Quantum Max Cut on a strip of 8 edge-sharing triangles

On 10 qubits, hᵢⱼ = (1 − SWAPᵢⱼ)/2 projects on a singlet. Bound the top eigenvalue λ of Σ hᵢⱼ over the 17 edges 1–2, 1–3, 2–3, 2–4, 3–4, 3–5, 4–5, 4–6, 5–6, 5–7, 6–7, 6–8, 7–8, 7–9, 8–9, 8–10, 9–10.

Bounds are rounded outwards (lower ones down, upper ones up). Percentages come from the printed bounds, and the share of λ that the matching achieves is rounded down.

Any state's score bounds λ from below. A maximum cut, {1,4,5,8,9} | {2,3,6,7,10}, misses 2–3, 4–5, 6–7, 8–9, and scores 13/2 as a product state. Singlets on the matching 1–2, 3–5, 4–6, 7–9, 8–10 leave 1/4 on the other edges, and score 5 + 12/4 = 8.

From above, a star of d edges has Σh ≤ (d+1)/2, so the positive parts of 2⟨h⟩ − 1 form a fractional matching. Its dual, yᵢ + yⱼ ≥ 1 with y = 1/2 on every vertex, gives λ ≤ (17 + 5)/2 = 11.

Squares of Hermitian operators are nonnegative, and expand by h² = h and {hᵢⱼ, hᵢₖ} = (hᵢⱼ + hᵢₖ − hⱼₖ)/2. Images are under (1 10)(2 9)(3 8)(4 7)(5 6).
  (9 − 5h₁,₂ − 2h₂,₃ − 6h₂,₄)² = 81 − 45h₁,₂ − 21h₂,₃ − 51h₂,₄ − 5h₁,₃ − 15h₁,₄ − 6h₃,₄, weight 2, 2 images
  (5 − 3(h₁,₃ + h₃,₅) − 2h₃,₄)² = 25 − 13.5(h₁,₃ + h₃,₅) − 10h₃,₄ − 3(h₁,₄ + h₄,₅) − 4.5h₁,₅, weight 6, 2 images
  (9 − 5h₂,₄ − 4(h₃,₄ + h₄,₆) − 3h₄,₅)² = 81 − 37.5h₂,₄ − 32(h₃,₄ + h₄,₆) − 25.5h₄,₅ − 10(h₂,₃ + h₂,₆) − 7.5h₂,₅ − 6(h₃,₅ + h₅,₆) − 8h₃,₆, weight 5, 2 images
  (7 − 4h₃,₅ − 2h₄,₅ − 3(h₅,₆ + h₅,₇))² = 49 − 24h₃,₅ − 14h₄,₅ − 19.5(h₅,₆ + h₅,₇) − 4h₃,₄ − 6(h₃,₆ + h₃,₇) − 3(h₄,₆ + h₄,₇) − 4.5h₆,₇, weight 6, 2 images
  (3 − 2(h₁,₂ + h₁,₃ + h₂,₃))² = 9 − 6(h₁,₂ + h₁,₃ + h₂,₃), weight 34, 2 images
  (3 − 2(h₃,₄ + h₃,₅ + h₄,₅))² = 9 − 6(h₃,₄ + h₃,₅ + h₄,₅), weight 6, 2 images
The weighted sum is ≥ 0, with constant 2×2×81 + 2×6×25 + 2×5×81 + 2×6×49 + 2×34×9 + 2×6×9 = 2742. Dropping non-edges, each coefficient of −h should reach 294:
  1–2, 9–10: 2×45 + 34×6 = 294
  1–3, 8–10: 2×5 + 6×13.5 + 34×6 = 295
  2–3, 8–9: 2×21 + 5×10 + 34×6 = 296
  2–4, 7–9: 2×51 + 5×37.5 = 289.5, short by 4.5 each
  3–4, 7–8: 2×6 + 6×10 + 5×32 + 6×4 + 6×6 = 292, short by 2 each
  3–5, 6–8: 6×13.5 + 5×6 + 6×24 + 6×6 = 291, short by 3 each
  4–5, 6–7: 6×3 + 5×25.5 + 6×14 + 6×4.5 + 6×6 = 292.5, short by 1.5 each
  4–6, 5–7: 5×32 + 6×3 + 6×19.5 = 295
  5–6: 2×5×6 + 2×6×19.5 = 294
Since h ≤ 1, λ ≤ (2742 + 22)/294 < 9.4014.

Diagonalization certifies 8.90372 ≤ λ ≤ 8.90373. Measured from the lower end, the stars are 24% off and these squares 5.6%. At level k of a hierarchy, a semidefinite program finds the best sum of squares of degree-k polynomials in Paulis or swaps:
  Pauli level 1 (25 moments): λ ≤ 11.4256, 28% off
  swap level 1 (355 moments): λ ≤ 9.0158, 1.3% off
  Pauli level 2 (355 moments, 0.2 s): λ ≤ 8.9219, 0.20% off
  swap level 1 plus products of two edges (1321 moments, 3 s): λ ≤ 8.90373, <0.001% off

Uncertified ⟨h⟩ at swap level 1 (in brackets, the top eigenstate), for one edge of each symmetry class: 0.72 (0.77) on 1–2, 0.65 (0.64) on 1–3, 0.11 (0.07) on 2–3, 0.73 (0.71) on 2–4, 0.54 (0.63) on 3–4, 0.66 (0.61) on 3–5, 0.19 (0.13) on 4–5, 0.60 (0.56) on 4–6, 0.60 (0.68) on 5–6. The relaxation puts 4.022 on the 10 pairs within {1…5}, where a total spin ≥ 1/2 allows (5 − 1)(5 + 3)/8 = 4. That constraint with its symmetry images gives 9.0094, closing 6% of the gap.

Total spin 5 scores 0. For each lower total spin S, the top eigenvalue, and its bound from swap level 1 with ⟨hS²⟩ = S(S+1)⟨h⟩ imposed:
  S = 4, irrep [9,1], dimension 10 − 1 = 9: x/2 ≈ 2.953, where x⁴ − 14x³ + 65x² − 108x + 38 = 0; bound 3.078
  S = 3, irrep [8,2], dimension 45 − 10 = 35: 5.413; bound 5.624
  S = 2, irrep [7,3], dimension 120 − 45 = 75: 7.140; bound 7.445
  S = 1, irrep [6,4], dimension 210 − 120 = 90: 8.323; bound 8.592
  S = 0, irrep [5,5], dimension 252 − 210 = 42: 8.904; bound 9.007
Only S = 0 has a bound reaching λ.

By the printed squares alone, the matching achieves 8/9.4014 ≥ 85.0% of λ.